A moment bootstrap for the Hubbard model on the Kekulé honeycomb lattice at n = 5/6

Spin-½ electrons move on an infinite two-dimensional lattice with sites A, B, C, D, E and F in each cell. Each cell's bonds, with the far end's cell offset in brackets, are of two types:
  α (in hexagons): A–B, A–F, B–C, C–D, D–E, E–F, with t = 1
  β (between hexagons): A–D(1,0), B–E(0,1), F–C(1,−1), with t = 0.3
Each site has three bonds.

  H = −Σ_bonds t T_ij + Σ_sites U d_i,

with T_ij = Σ_σ (c†_iσ c_jσ + h.c.), n_i = n_i↑ + n_i↓ and d_i = n_i↑ n_i↓. Here U = 5. There are n = 5/6 electrons per site, or 5 per cell, and e is the ground-state energy per site. Which families of operators raise the lower bound on e most?

Bounds on e are rounded outwards (lower ones down, upper ones up). Gaps and percentages come from the rounded bounds.

For any operators O_a, the matrix ⟨O_a† O_b⟩ is positive semidefinite. The expectation values (moments) of a ground state averaged over the symmetries of H obey this. So the least energy of all symmetric moments that do, and that have the given density, is a lower bound, which a sum of squares certifies. Sites are named by position, so B10 is site B of cell (1,0). The equation of motion
  [c↑(A00), H] = 5 n↓(A00) c↑(A00) − [c↑(B00) + c↑(F00)] − 0.3 c↑(D10)
suggests which O to try.

Positive density matrices on single bonds, kept throughout, give e ≥ −1.2952. At that optimum the amplitudes g = ⟨c†_i↑ c_j↑⟩ around a site have Σg² = 3 × 0.3762² ≈ 0.425, above Pauli's limit ⟨n↑⟩(1 − ⟨n↑⟩) = 0.417 × 0.583 ≈ 0.243. Operators are taken from windows: those of radius 0 to 3, counted in bonds, around the site A00 hold 1, 4, 10 and 19 sites. Taking as O every c_i and c†_i in the largest window gives −1.0681. That optimum has Σg² = 2 × 0.278² + 0.187² ≈ 0.190. The site is empty, spin up, spin down or doubly occupied with probabilities 0.198, 0.3855, 0.3855 and 0.031, for which Cauchy–Schwarz allows 0.3855(√0.198 + √0.031)² ≈ 0.149, so no state has these moments. Adding b_iσ = (2n_i,−σ − 1)c_iσ gives −0.8419. With windows of radius 0, 1, 2 and 3 this bound is −1.2952, −0.9202, −0.8563 and −0.8419.

Upper bounds come from trial states. Uncorrelated sites, filled at random so as to minimize just the on-site terms, have energy 0. A Hartree–Fock state in a doubled cell (local spins up to 0.39, hardly any net spin, densities that differ by up to 0.26 on equivalent sites) gives e ≤ −0.5307. Separate strips holding 7/9 of the bonds, in matrix-product states of bond dimension 120, give e ≤ −0.6774. A gap is the distance from a lower bound to −0.6774, relative to the energy 0.6774 gained over the uncorrelated sites.

Each round now tries every remaining family and keeps the best. One-site operators fill the window of radius 3, and the others that of radius 2, which has 9 bonds. Here a pair i, j is a bond; a triple i, j, k is any three connected sites; l is two bonds from i; ñ_i = n_i − 1; S is the spin. Adjoints and all spin components are included. The 4-site ρ is the density matrix of the sites A00 B00 C00 E01. A ground state also has ⟨[H, O]⟩ = 0, which is tried for number-conserving O of low degree whose equation needs no new moments. Trials above a size limit were skipped. Each entry is the rise of the rounded lower bound, in percent of the distance 0.1645 from −0.8419 to the upper bound, and 0 stands for anything under 0.05.
family | new moments at first | round 1 | round 2 | round 3 | round 4 | round 5
{n_i, n_i², S_i, c†_i c_j} | 233 | 1.9 | 0 | 0 | 0 | 0
{c_i c_i, c_i c_j} | 77 | 0 | 0 | 0 | 0 | 0
ñ_i c_j | 159 | 6.3 | 3.4 | 2.4 | 1.0 | not tried
S_i c_j | 198 | 34.3 | kept | kept | kept | kept
c†_i c_j c_j | 158 | 2.2 | 1.5 | 0.9 | 1.2 | kept
S_i S_j | 40 | 0.3 | 0 | 0 | 0 | 0
ñ_i ñ_j | 16 | 0 | 0 | 0 | 0 | 0
S_i b_j | 198 | 8.0 | 10.5 | kept | kept | kept
c†_i c_j c_k | 1274 | 8.1 | not tried | not tried | not tried | not tried
S_i S_l | 103 | 0 | 0 | 0 | 0 | 0
4-site ρ | 491 | 23.3 | 6.5 | 4.1 | kept | kept
⟨[H, O]⟩ = 0 | 0 | 0.3 | 0.1 | 0.1 | 0.2 | 0.3
Most of what 4-site ρ offered in round 1 is also supplied by S_i c_j.

In the ladder each row adds to those above it. The last columns are some uncertified means at one optimum. Sums and limits use their unrounded values.
added | moments | largest matrix | seconds for this solve alone | lower bound | gap | d_i | T_ij on α | T_ij on β | S_i·S_j on α | S_i·S_j on β | Σg² | its Cauchy–Schwarz limit
bonds only | 18 | 4 | <0.1 | −1.2952 | 91% | 0.087 | 1.505 | 1.505 | −0.369 | −0.369 | 0.425 | 0.210
c_i | 39 | 19 | <0.1 | −1.0681 | 58% | 0.031 | 1.113 | 0.750 | −0.453 | −0.364 | 0.190 | 0.149
b_i | 92 | 38 | <0.1 | −0.8419 | 24% | 0.045 | 1.010 | 0.391 | −0.407 | −0.161 | 0.137 | 0.168
S_i c_j | 290 | 56 | 0.2 | −0.7854 | 16% | 0.046 | 0.955 | 0.395 | −0.263 | −0.101 | 0.124 | 0.169
S_i b_j | 612 | 74 | 0.6 | −0.7682 | 13% | 0.051 | 0.956 | 0.438 | −0.246 | −0.101 | 0.126 | 0.175
4-site ρ | 1071 | 74 | 2 | −0.7614 | 12% | 0.051 | 0.947 | 0.451 | −0.226 | −0.083 | 0.125 | 0.175
c†_i c_j c_j | 1342 | 92 | 3 | −0.7594 | 12% | 0.051 | 0.944 | 0.456 | −0.224 | −0.084 | 0.124 | 0.175
⟨[H, O]⟩ = 0 | 1342 | 92 | 4 | −0.7589 | 12% | 0.051 | 0.946 | 0.469 | −0.223 | −0.081 | 0.126 | 0.176
A spin with three neighbours has Σ_j S_i·S_j ≥ −1.25. In the row 'b_i', a site holds a spin with probability 0.743, which allows −0.929, yet the sum is −0.975. The later rows respect this to 0.01.

From the bound −0.7589 after round 5, leaving out c_i costs 0.0742; S_i c_j costs 0.0348; b_i costs 0.0252; S_i b_j costs 0.0109; 4-site ρ costs 0.0078; c†_i c_j c_j costs 0.0022; ⟨[H, O]⟩ = 0 costs 0.0005.

The gap 0.0815 of the best bound splits among the terms of H by the difference of their uncertified means:
term | coefficient per site | mean in the bound | in the best trial state | part of the gap
d_i | 5 | 0.05145 | 0.05093 | −0.0026
T_ij on α bonds | −1 | 0.94576 | 0.91560 | 0.0302
T_ij on β bonds | −0.15 | 0.46886 | 0.11000 | 0.0538
These approximate parts add up to 0.0814.

Result: −0.7589 ≤ e ≤ −0.6774, a gap of 12%. The best mean-field energy found, −0.5307, is too high by 0.1467 to 0.2282.